Bounds on the charge dispersion of a superconducting island with Josephson energy −30 cos φ + 25 cos 2φ + 20 cos 4φ

A superconducting island has H = 4(n − g)² + V in units of its charging energy e²/2C, with V = −30 cos φ + 25 cos 2φ + 20 cos 4φ. The phase φ has period 2π, and n = −i d/dφ counts Cooper pairs, with no cut-off. The offset charge is g. Bound the charge dispersion, Δ, which is the ground energy at g = ½ minus that at g = 0.

Bounds, including derived ones, are rounded outwards (lower ones down, upper ones up). The relative width of Δ's interval comes from the printed numbers.

Gauging g away makes ψ periodic at g = 0 and antiperiodic at g = ½. Let E₀ be the lowest periodic level, and E₊ and E₋ the lowest even and odd antiperiodic ones, so that Δ = min(E₊, E₋) − E₀. In z = cos φ, V = 160z⁴ − 110z² − 30z − 5. Each of these states has the sign of a known function G, so μₜ = ∫zᵗ Gψ dφ are moments of a positive measure (Handy and Bessis). Write (H − E)Gh = GR, with primes for d/dz. Then ∫GRψ = 0 for h = zᵗ is their recursion, and their Hankel minors are nonnegative.
For E₀, with G = 1 and μ₀ = 1:
  R = (4z² − 4)h″ + 4zh′ + (160z⁴ − 110z² − 30z − 5 − E)h
  160μₜ₊₄ − 110μₜ₊₂ − 30μₜ₊₁ + [(4t² − 5) − E]μₜ − 4t(t − 1)μₜ₋₂ = 0
  μ₄ = (5 + E + 30μ₁ + 110μ₂)/160
  μ₅ = (μ₁ + Eμ₁ + 30μ₂ + 110μ₃)/160
  μ₆ = (183 + 11E + 330μ₁ + 1034μ₂ + 16Eμ₂ + 480μ₃)/2560
  μ₂μ₄ − μ₃² = (5μ₂ + Eμ₂ + 30μ₁μ₂ + 110μ₂² − 160μ₃²)/160 ≥ 0
For E₊, with G = cos(φ/2) and μ₀ = 1:
  R = (4z² − 4)h″ + (8z − 4)h′ + (160z⁴ − 110z² − 30z − 4 − E)h
  160μₜ₊₄ − 110μₜ₊₂ − 30μₜ₊₁ + [4(t² + t − 1) − E]μₜ − 4tμₜ₋₁ − 4t(t − 1)μₜ₋₂ = 0
  μ₄ = (4 + E + 30μ₁ + 110μ₂)/160
  μ₅ = (4 − 4μ₁ + Eμ₁ + 30μ₂ + 110μ₃)/160
  μ₆ = (172 + 11E + 458μ₁ + 890μ₂ + 16Eμ₂ + 480μ₃)/2560
  μ₂μ₄ − μ₃² = (4μ₂ + Eμ₂ + 30μ₁μ₂ + 110μ₂² − 160μ₃²)/160 ≥ 0
For E₋, with G = sin(φ/2) and μ₀ = 1:
  R = (4z² − 4)h″ + (8z + 4)h′ + (160z⁴ − 110z² − 30z − 4 − E)h
  160μₜ₊₄ − 110μₜ₊₂ − 30μₜ₊₁ + [4(t² + t − 1) − E]μₜ + 4tμₜ₋₁ − 4t(t − 1)μₜ₋₂ = 0
  μ₄ = (4 + E + 30μ₁ + 110μ₂)/160
  μ₅ = (−4 − 4μ₁ + Eμ₁ + 30μ₂ + 110μ₃)/160
  μ₆ = (172 + 11E + 202μ₁ + 890μ₂ + 16Eμ₂ + 480μ₃)/2560
  μ₂μ₄ − μ₃² = (4μ₂ + Eμ₂ + 30μ₁μ₂ + 110μ₂² − 160μ₃²)/160 ≥ 0

An h with R > 0 contradicts this, and so excludes E. For G = 1 and E = −21.3,
  h = −z⁸ − z⁷ + 1.3z⁶ + 2.3z⁵ + 1.1z⁴ − 0.4z³ − 1.07z² − 1.17z − 0.52
  h′ = −8z⁷ − 7z⁶ + 7.8z⁵ + 11.5z⁴ + 4.4z³ − 1.2z² − 2.14z − 1.17
  h″ = −56z⁶ − 42z⁵ + 39z⁴ + 46z³ + 13.2z² − 2.4z − 2.14
  R = −160z¹² − 160z¹¹ + 318z¹⁰ + 508z⁹ − 209.3z⁸ − 568.3z⁷ + 71.19z⁶ + 259.29z⁵ − 21.17z⁴ − 44.12z³ + 4.939z² + 1.449z + 0.084
R is positive for −1 < z < 1, with minimum 0.020 at z ≈ −0.0765. Here h changes sign at z ≈ −0.768. Kept only where h < 0, so that hR < 0, the test function is a trial state of energy below E, so E₀ < −21.3.
For G = cos(φ/2) and E = −25,
  h = z⁶ − z⁵ − z⁴ + 0.7z² + 0.1z + 0.36
  h′ = 6z⁵ − 5z⁴ − 4z³ + 1.4z + 0.1
  h″ = 30z⁴ − 20z³ − 12z² + 1.4
  R = 160z¹⁰ − 160z⁹ − 270z⁸ + 80z⁷ + 441z⁶ − 119z⁵ − 220.4z⁴ + 64z³ + 36.9z² − 13.5z + 1.56
R is positive for −1 < z < 1, with minimum 0.18 at z ≈ 0.683. As h > 0 too, the local energy E + R/h exceeds E, and E₊ > −25 (Barta).
The table has the best bounds found as more moments are used, each with an exactly checked h. Diagonalization guides the search for E.

moments up to | E₀ | E₊ | E₋ | Δ | seconds
z⁴ | [−42.6, 75.7] | [−41.6, 76.4] | [−41.5, 76.7] | ≤ 119 | 0.08
z⁶ | [−40.9, 3.7] | [−38.0, 2.6] | [−31.0, 5.9] | ≤ 43.5 | 0.09
z⁸ | [−27.1, −13.9] | [−26.8, −14.6] | [−26.4, −4.4] | ≤ 12.5 | 0.1
z¹⁰ | [−25.0, −17.1] | [−23.8, −18.9] | [−22.3, −18.6] | ≤ 6.1 | 0.1
z¹² | [−22.13, −21.42] | [−22.15, −21.40] | [−20.7, −19.6] | ≤ 0.73 | 0.2
z¹⁶ | [−21.790, −21.772] | [−21.791, −21.770] | [−20.160, −20.134] | ≤ 0.02 | 0.2
z²⁰ | [−21.78110, −21.78083] | [−21.78065, −21.78038] | [−20.14765, −20.14735] | [0.00018, 0.00072] | 0.3
z²⁴ | [−21.7809644, −21.7809620] | [−21.7805130, −21.7805107] | [−20.1474947, −20.1474925] | [0.0004490, 0.0004537] | 0.5
z²⁸ | [−21.780963245, −21.780963231] | [−21.780511871, −21.780511858] | [−20.147493615, −20.147493603] | [0.000451360, 0.000451387] | 0.8

The last interval for Δ has a width of 6.0×10⁻⁵ times its midpoint. At g = ½ the ground state is even about φ = 0 in this gauge, and the first excitation energy lies in [1.633018243, 1.633018268].

The same method gives Δ as the capacitance is scaled, with V and the unit of energy kept. The factors 2 and 3 were not tried, as diagonalization gives too small a Δ there.

factor | Δ
0.5 | [0.02029094, 0.02029112]
1 | [0.000451360, 0.000451387]